The magnetization curve of the spin-(1, 1, ½) Heisenberg chain of edge-sharing pentagons

Each cell n ∈ ℤ has spins aₙ, bₙ and cₙ of lengths 1, 1 and ½ (ħ = 1), and

H = H₀ − h Sᶻ_total, with H₀ = Σₙ [aₙ·bₙ₊₁ + bₙ·cₙ + cₙ·aₙ₊₁ + 1.5 aₙ·bₙ].

Bound M, the ground state's Sᶻ per cell, for h ≥ 0.

Bounds on energies, M and h are rounded outwards (lower ones down, upper ones up). Widths come from the printed bounds.

Let e(h) be the ground-state energy per cell. At h = 3.5, the translates of

K = a₁·b₂ + b₁·c₁ + c₁·a₂ + 0.75 a₁·b₁ + 0.75 a₂·b₂ − 2.25 aᶻ₁ − 1.25 aᶻ₂ − 1.25 bᶻ₁ − 2.25 bᶻ₂ − 3.5 cᶻ₁

add up to H. The lowest sectors of K begin at −6.459 for total Sᶻ = ½ (35 states), −6.697 for 3/2 (26), −6.7342 for 5/2 (14) and −6.291 for 7/2 (5). So e(3.5) ≥ −6.735.

Below, L ≤ e comes in the same way from clusters of up to seven spins, with the best added operator that cancels between translates. These are separate certificates, which are not printed, and L(3.5) = −6.619 improves on the bound from K. A matrix-product state with ⟨H₀⟩ ≤ ε and magnetization m (both rounded safely) gives e ≤ U = ε − hm, rounded up. Reversing all spins shows that M ≥ 0 for h > 0. A ground state at h is a trial state at h′, so (h′ − h)M ≤ U(h) − L(h′), and the best h′ on each side gives the last column. A cluster certificate proves M = 2.5 for h > 5.501.

h | ε | m | U | L | proved M
0 | −4.0535 | 0 | −4.0535 | −4.362 | within ±0.41
0.5 | −3.9952 | 0.2238 | −4.1071 | −4.385 | 0 to 0.57
1 | −3.779 | 0.5 | −4.279 | −4.468 | 0 to 0.69
1.5 | −3.7226 | 0.5384 | −4.5302 | −4.668 | 0.14 to 0.88
2 | −3.2486 | 0.8142 | −4.877 | −4.966 | 0.41 to 1.05
2.5 | −2.8073 | 1.0103 | −5.333 | −5.401 | 0.73 to 1.25
3 | −2.2399 | 1.2164 | −5.8891 | −5.955 | 0.97 to 1.46
3.5 | −1.4279 | 1.4648 | −6.5547 | −6.619 | 1.19 to 1.63
4 | −0.8184 | 1.6248 | −7.3176 | −7.367 | 1.39 to 1.85
4.5 | 0.1011 | 1.8415 | −8.1856 | −8.238 | 1.63 to 2.05
5 | 1.0656 | 2.0444 | −9.1564 | −9.207 | 1.83 to 2.19
5.5 | 3.50001 | 2.5 | −10.24999 | −10.25001 | 2.08 to 2.5
6 | 3.5 | 2.5 | −11.5 | −11.5 | 2.5

The trial magnetization rises at every step of this grid until it saturates.

At h = 3, the rows 2.5 and 3.5 give (−5.401 + 5.8891)/0.5 ≤ M ≤ (−5.8891 + 6.619)/0.5. That interval depends on the cluster (a run of sites in the order a₁, b₁, c₁, a₂, …) as follows. The row a₁…b₂ beats the −6.735 of K on the same cluster, because K has only simple weights and no other added operator.

best of up to three clusters of each length, by the sum of both L | L(2.5) | L(3.5) | M(3) | width, as a part of saturation | time
a₁…b₂ | −5.478 | −6.664 | 0.82 to 1.55 | 29% | 0.3 s
a₁…c₂ | −5.442 | −6.66 | 0.89 to 1.55 | 26% | 0.6 s
first table (up to 7 spins) | −5.401 | −6.619 | 0.97 to 1.46 | 20% | 4 s

The rounded table can't prove an exactly flat plateau, but it limits how wide one can be. A state of magnetization M has ⟨H₀⟩ ≥ L + hM for every row of the first table. To be a ground state it must lie at or below every trial energy, which is possible only between the fields listed here for chosen values of M.

M | ⟨H₀⟩ ≥ | lowest h | highest h
1/2 | −3.918 | (−3.918 + 3.9952)/(0.5 − 0.2238) ≥ 0.27 | (−3.2486 + 3.918)/(0.8142 − 0.5) ≤ 2.14
3/2 | −1.367 | (−1.367 + 2.2399)/(1.5 − 1.2164) ≥ 3.07 | (0.1011 + 1.367)/(1.8415 − 1.5) ≤ 4.30